Gap of an XYZ ferromagnet at its factorizing field on the centred square lattice

Spins ½ sit on the centred square lattice (each corner site has 4 axial bonds and 4 diagonal bonds; each centre site has 4 diagonal bonds). H sums a term h over the bonds: P + Q, where P projects on 2|↑↑⟩ − 3|↓↓⟩ and Q on the singlet. Bound the least nonzero level Δ in the limit of large tori.

All bounds are rounded outwards (lower ones down, upper ones up). The percentage width comes from the printed bounds.

In Pauli matrices, h = 1/2 − (25/52)XX′ − (1/52)YY′ − (5/52)(Z + Z′). The two uniform products of |↑⟩ ± (√6/3)|↓⟩ have zero energy, and overlap by 1/5 per site. This H also governs the second moments of a random circuit of Haar gates on sites of dimension 5.

Upper bounds. Call one ground state's spin 0 and the orthogonal spin 1. Then h gives 01 the energy 25/26 and 11 the energy 1/13, with amplitude −1/26 for 01 ↔ 10 and −√6/13 for 01 ↔ 11. Waves of a few flips become orthogonal to both ground states on large tori. One flip spread evenly over all sites costs 6 × 12/13 = 72/13. The normalized uniform waves of one flip on corner sites, one flip on centre sites, two on axial bonds and two on diagonal bonds have the matrix [[98/13,−2/13,−4√3/13,−2√6/13], [−2/13,50/13,0,−2√6/13], [−4√3/13,0,176/13,−√2/13], [−2√6/13,−2√6/13,−√2/13,125/13]], whose lowest level gives Δ ≤ 3.8130. The best one-flip Bloch wave found gives Δ ≤ 3.840. Bloch waves of all configurations within 1, 2 moves of one flip (8, 50 per cell, 0.05 s) give 3.8130, 3.8125, and 99.5% of the best one's weight is on single flips. Allowing up to 4 moves gains nothing in the first 5 digits.

Lower bounds come from H² ≥ γH. In H², products of disjoint bonds are ≥ 0, and adjacent ones obey {h,h′} ≥ −c(h + h′), with c set by the worse parity sector of three spins:
on ↑↑↑, ↓↓↑, ↓↑↓, ↑↓↓: h + h′ = [[16,−12,0,−12], [−12,31,−13,0], [0,−13,26,−13], [−12,0,−13,31]]/26, {h,h′} = [[128,−252,312,−252], [−252,468,−403,313], [312,−403,338,−403], [−252,313,−403,468]]/676, c = 5/26
Also h² = h. So the weakest bonds, the axial ones, are left with γ = 1 − 14 × 5/26 ≈ −1.7, which proves nothing.

Knabe's argument squares the star of bonds at each site, which counts each adjacent pair once and each h² twice. The star of 8 at corner sites has gap ≥ 0.952 and the star of 4 at centre sites has gap ≥ 0.917 (a root of 676x³ − 3796x² + 6321x − 3126). Then the weakest bonds, the diagonal ones, are left with γ = 0.952 + 0.917 − 1, and Δ ≥ 0.869.
The triangles of bonds have gap 21/13. Square each instead, correct the count of h², and pay c for the adjacent pairs left over. Then the weakest bonds, the axial ones, are left with γ = 2 × 21/13 − 1 − 10 × 5/26, and Δ ≥ 4/13.

A semidefinite program instead splits H² − γH, sharing out its nearby products and each P and Q among clusters so that every cluster's operator is ≥ 0:
clusters added | shapes so far | unknown weights | Δ ≥ | seconds
three connected sites | 7 | 18 | 0.967 | 0.05
a site with its neighbours and all their mutual bonds | 9 | 54 | 3.802 | 5
loops of 3 and 4 sites | 10 | 58 | 3.802 | 6
all connected sets of 4 | 31 | 245 | 3.802 | 7
all connected sets of 5 | 123 | 1630 | 3.8105 | 17
two loops with a common bond, up to 7 sites | 124 | 1644 | 3.8107 | 16
Without the products of disjoint bonds, the last row would give 2.42.

So 3.8107 ≤ Δ ≤ 3.8125, a width of 0.047% of the upper bound.